The order of the low levels of two electrons on charges 1, 1 and 1/2 (equilateral triangle, R = 1.5 bohr)

Two electrons move in the continuum around fixed point charges: X(1), X(2) and X(3) form an equilateral triangle of side R, where R = 1.5. In atomic units Ĥ = h₁ + h₂ + 1/r₁₂, with h = −∇²/2 − 1/r_X(1) − 1/r_X(2) − (1/2)/r_X(3). Energies omit the Coulomb energy among the centres, 2·(1/2)/1.5 + 1/1.5 ≈ 1.333. The point group is C2v, with X(1) at (0, 0.75, −0.26), X(2) at (0, −0.75, −0.26) and X(3) at (0, 0, 1.04). Levels are numbered 1¹A₁, 2¹A₁, … in each sector. How much of their order can be proved?

Bounds are rounded outwards (lower ones down, upper ones up). Gaps come from the printed numbers.

The states of h below −0.151 are counted by the eigenvalues above 1 of its Birman–Schwinger kernel. Expanding that in 1518 Sturmians, with a bound on the rest, shows that eigenvalue number 31 is at most 0.931, so there are only 30: 13×a₁ + 7×b₂ + 7×b₁ + 3×a₂. Gaussian orbitals |i⟩ approximate those, and 3×b₁ + 2×b₂ + 4×a₁ + a₂ more allow for correlation. Bounds on their residuals prove h ≥ Σ eᵢ|i⟩⟨i| − 0.151(1 − P), where P projects on all 40. These are the main ones used below, with their radius about the centre of charge, their mean inverse distance from each kind of centre (which shows where they sit) and their e:

orbital | √⟨r²⟩ | ⟨1/r_X(1)⟩ | ⟨1/r_X(3)⟩ | e
1a₁ | 1.29 | 1.00 | 0.78 | −1.6093
1b₂ | 2.01 | 0.77 | 0.53 | −0.8749
2a₁ | 2.35 | 0.52 | 0.70 | −0.7456
1b₁ | 2.62 | 0.47 | 0.45 | −0.6592
3a₁ | 3.7 | 0.38 | 0.34 | −0.5475
2b₂ | 4.9 | 0.31 | 0.27 | −0.3713

Without repulsion a configuration has its bare energy, the sum of its e. A state with an electron outside P is only known to lie above −1.6093 − 0.151 = −1.7603, a ceiling on every bound from these orbitals. Bazley's projection restores part of the repulsion: by Cauchy–Schwarz, 1/r₁₂ is at least the operator that is (Q r₁₂ Q)⁻¹ on a set Q of configurations and 0 elsewhere, so that replacement lowers every level. Here Q holds all 1600 products, and the true Ĥ in the same space gives upper bounds (13 s). Each gap is relative to the level's distance below the one-electron ion at −1.609.

level | leading configuration (uncertified) | its bare energy | lower | upper | gap
1¹A₁ | (1a₁)² 94% | −1.6093 − 1.6093 = −3.2186 | −2.545 | −2.516 | 3.2%
1³B₂ | 1a₁ 1b₂ 95% | −1.6093 − 0.8749 = −2.4842 | −2.052 | −2.044 | 1.8%
1³A₁ | 1a₁ 2a₁ 91% | −1.6093 − 0.7456 = −2.3549 | −1.959 | −1.953 | 1.7%
1¹B₂ | 1a₁ 1b₂ 69% | −1.6093 − 0.8749 = −2.4842 | −1.926 | −1.905 | 7.1%
1³B₁ | 1a₁ 1b₁ 88% | −1.6093 − 0.6592 = −2.2685 | −1.901 | −1.896 | 1.7%
2¹A₁ | 1a₁ 2a₁ 73% | −1.6093 − 0.7456 = −2.3549 | −1.896 | −1.884 | 4.4%
2³A₁ | 1a₁ 3a₁ 88% | −1.6093 − 0.5475 = −2.1568 | −1.873 | −1.870 | 1.1%
1¹B₁ | 1a₁ 1b₁ 73% | −1.6093 − 0.6592 = −2.2685 | −1.864 | −1.857 | 2.8%
3¹A₁ | 1a₁ 3a₁ 71% | −1.6093 − 0.5475 = −2.1568 | −1.847 | −1.838 | 3.9%
2³B₂ | 1a₁ 2b₂ 59% | −1.6093 − 0.3713 = −1.9806 | −1.766 | −1.762 | 2.6%

The same calculation puts every other level at −1.761 or above, so exactly 5·1 + 5·3 = 20 states lie lower, counting each level's spin and spatial degeneracy. The proved order is 1¹A₁ < 1³B₂ < 1³A₁ < 1¹B₂ < {1³B₁, 2¹A₁} < 2³A₁ < 1¹B₁ < 3¹A₁ < 2³B₂, with overlapping enclosures in braces. Repulsion puts 1³A₁ below 1¹B₂, although 1a₁ 2a₁ starts 0.1293 above 1a₁ 1b₂.

Separate Temple–Lehmann bounds with correlated Gaussians narrow 1¹A₁ to [−2.52020014, −2.52019767], 1³B₂ to [−2.0459007, −2.0458819] and 1³A₁ to [−1.954621, −1.954476].

Where one configuration makes up at least half of both a triplet and a singlet of the same symmetry, the best of these enclosures test Hund's rule. The means are those of the pure configuration in each spin:

configuration | levels | ⟨r₁₂⟩ | ⟨1/r₁₂⟩ | singlet − triplet | lower level
1a₁ 1b₂ | 1³B₂, 1¹B₂ | 2.48, 1.87 | 0.470, 0.732 | [0.1198819, 0.1409007] | triplet
1a₁ 2a₁ | 1³A₁, 2¹A₁ | 2.68, 2.26 | 0.437, 0.587 | [0.058476, 0.070621] | triplet
1a₁ 1b₁ | 1³B₁, 1¹B₁ | 2.85, 2.54 | 0.412, 0.515 | [0.032, 0.044] | triplet
1a₁ 3a₁ | 2³A₁, 3¹A₁ | 3.65, 3.57 | 0.318, 0.386 | [0.023, 0.035] | triplet